Temple's inequality by Wick ordering in two dimensions

(a) A particle in two dimensions has H = −∇² + V with V = x⁴/4 + x²y²/2 + 2y⁴ + xy²/4 + 4y² (ħ²/2m = 1). E₀ is its lowest energy. Enclose E₀ from the mean and variance of H in a Gaussian.
(b) As in (a), with V = x⁴/4 + x²y²/2 + 2y⁴ + xy²/4 + x² + 4y².
(c) As in (a), with V = x⁴/4 + x²y²/2 + 2y⁴ + xy²/4 + 4x² + 4y².

Bounds are rounded outwards (lower ones down, upper ones up), and energy variances are rounded up. Gaps and percentages come from the rounded numbers as printed.

(a) The ground state is unchanged by every reversal of coordinates that keeps V; let E₁ be the next such level. With V₀ = x² + 25y²/4,
  V − V₀ = (1/4)(x² + 4y²/5 − 2)² + (46/25)(y² − 85/184)² + (1/10)(xy + 5y/4)² + 3y²/32 − 1025/736
V₀'s first such excited state is the one that grows as x times its Gaussian, at 1 + 5/2 + 2 = 11/2, so E₁ ≥ 11/2 − 1025/736 > 41/10 = ρ. If E₁ ≥ ρ, then (H − E₀)(H − ρ) ≥ 0, so a state of mean energy η < ρ and variance σ² gives Temple's bounds η − σ²/(ρ − η) ≤ E₀ ≤ η.

If a Gaussian φ² gives x the variance α, the Wick powers :x²: = x² − α, :x³: = x³ − 3αx and :x⁴: = x⁴ − 6αx² + 3α² are orthogonal, with ⟨(:xⁿ:)²⟩ = n!αⁿ. Mixed powers are their products. In them, the constant term of Hφ/φ is η and the rest gives σ².

Take φ = e^(−x²/2 − 3y²/2), with variances (1/2, 1/6). Then
  Hφ/φ = x⁴/4 + x²y²/2 + 2y⁴ + xy²/4 − x² − 5y² + 4
    = (1/4):x⁴: + (1/2):x²y²: + 2:y⁴: + (1/4):xy²: − (1/6):x²: − (11/4):y²: + (1/24):x: + 49/16
  σ² = (1/4)²(3/2) + (1/2)²(1/36) + 2²(1/54) + (1/4)²(1/36) + (1/6)²(1/2) + (11/4)²(1/18) + (1/24)²(1/2) ≤ 0.612
with 69% of that from :y²:. So η = 49/16 and E₀ ≥ 49/16 − 0.612/(41/10 − 49/16) = 82091/33200 > 2.472.

Take φ = e^(−x²/2 − 5y²/4), with variances (1/2, 1/5). Then
  Hφ/φ = x⁴/4 + x²y²/2 + 2y⁴ + xy²/4 − x² − 9y²/4 + 7/2
    = (1/4):x⁴: + (1/2):x²y²: + 2:y⁴: + (1/4):xy²: − (3/20):x²: + (2/5):y²: + (1/20):x: + 1211/400
  σ² = (1/4)²(3/2) + (1/2)²(1/25) + 2²(24/625) + (1/4)²(1/25) + (3/20)²(1/2) + (2/5)²(2/25) + (1/20)²(1/2) ≤ 0.286
with 54% of that from :y⁴:. So η = 1211/400 and E₀ ≥ 1211/400 − 0.286/(41/10 − 1211/400) = 3313/1200 > 2.760.

So 2.760 ≤ E₀ ≤ 3.028, a gap of 8.9% of the zero-point energy. Numerically (uncertified) E₀ ≈ 3.0059. On the same scale the lower bounds 2.472 and 2.760 miss it by 18% and 8.2%, and the upper bounds 3.063 and 3.028 by 1.9% and 0.74%.

(b) With V₀ = 16x²/9 + 4y²,
  V − V₀ = (1/4)(x² + y²/3 − 14/9)² + (71/36)(y² − 4/213)² + (1/3)(xy + 3y/8)² + 55y²/192 − 43/71
V₀'s first such excited state is the one that grows as x times its Gaussian, at 4/3 + 2 + 8/3 = 6, so E₁ ≥ 6 − 43/71 > 53/10 = ρ.

Take φ = e^(−x²/2 − 3y²/2), with variances (1/2, 1/6). Then
  Hφ/φ = x⁴/4 + x²y²/2 + 2y⁴ + xy²/4 − 5y² + 4
    = (1/4):x⁴: + (1/2):x²y²: + 2:y⁴: + (1/4):xy²: + (5/6):x²: − (11/4):y²: + (1/24):x: + 57/16
  σ² = (1/4)²(3/2) + (1/2)²(1/36) + 2²(1/54) + (1/4)²(1/36) + (5/6)²(1/2) + (11/4)²(1/18) + (1/24)²(1/2) ≤ 0.945
with 44% of that from :y²:. So η = 57/16 and E₀ ≥ 57/16 − 0.945/(53/10 − 57/16) = 33567/11120 > 3.018.

Take φ = e^(−2x²/3 − 4y²/3), with variances (3/8, 3/16). Then
  Hφ/φ = x⁴/4 + x²y²/2 + 2y⁴ + xy²/4 − 7x²/9 − 28y²/9 + 4
    = (1/4):x⁴: + (1/2):x²y²: + 2:y⁴: + (1/4):xy²: − (35/288):x²: − (97/144):y²: + (3/64):x: + 445/128
  σ² = (1/4)²(243/512) + (1/2)²(81/4096) + 2²(243/8192) + (1/4)²(27/1024) + (35/288)²(9/32) + (97/144)²(9/128) + (3/64)²(3/8) ≤ 0.192
with 62% of that from :y⁴:. So η = 445/128 and E₀ ≥ 445/128 − 0.192/(53/10 − 445/128) > 3.371.

So 3.371 ≤ E₀ ≤ 3.477, a gap of 3.1% of the zero-point energy. Numerically (uncertified) E₀ ≈ 3.4641. On the same scale the lower bounds 3.018 and 3.371 miss it by 13% and 2.7%, and the upper bounds 3.563 and 3.477 by 2.9% and 0.37%.

(c) With V₀ = 4x² + 4y²,
  V − V₀ = (1/4)(x² − 1)² + 2(y² + x/16)² + x²y²/2 + 63x²/128 − 1/4
V₀'s first such excited state is the one that grows as x times its Gaussian, at 2 + 2 + 4 = 8, so E₁ ≥ 8 − 1/4 = 31/4 = ρ.

Take φ = e^(−x² − 3y²/2), with variances (1/4, 1/6). Then
  Hφ/φ = x⁴/4 + x²y²/2 + 2y⁴ + xy²/4 − 5y² + 5
    = (1/4):x⁴: + (1/2):x²y²: + 2:y⁴: + (1/4):xy²: + (11/24):x²: − (23/8):y²: + (1/24):x: + 845/192
  σ² = (1/4)²(3/32) + (1/2)²(1/144) + 2²(1/54) + (1/4)²(1/72) + (11/24)²(1/8) + (23/8)²(1/18) + (1/24)²(1/4) ≤ 0.569
with 81% of that from :y²:. So η = 845/192 and E₀ ≥ 845/192 − 0.569/(31/4 − 845/192) > 4.231.

Take φ = e^(−21x²/20 − 5y²/4), with variances (5/21, 1/5). Then
  Hφ/φ = x⁴/4 + x²y²/2 + 2y⁴ + xy²/4 − 41x²/100 − 9y²/4 + 23/5
    = (1/4):x⁴: + (1/2):x²y²: + 2:y⁴: + (1/4):xy²: + (33/700):x²: + (113/420):y²: + (1/20):x: + 64073/14700
  σ² = (1/4)²(5000/64827) + (1/2)²(4/441) + 2²(24/625) + (1/4)²(2/105) + (33/700)²(50/441) + (113/420)²(2/25) + (1/20)²(5/21) ≤ 0.169
with 91% of that from :y⁴:. So η = 64073/14700 and E₀ ≥ 64073/14700 − 0.169/(31/4 − 64073/14700) > 4.308.

So 4.308 ≤ E₀ ≤ 4.359, a gap of 1.2% of the zero-point energy. Numerically (uncertified) E₀ ≈ 4.3518. On the same scale the lower bounds 4.231 and 4.308 miss it by 2.8% and 1.0%, and the upper bounds 4.402 and 4.359 by 1.2% and 0.17%.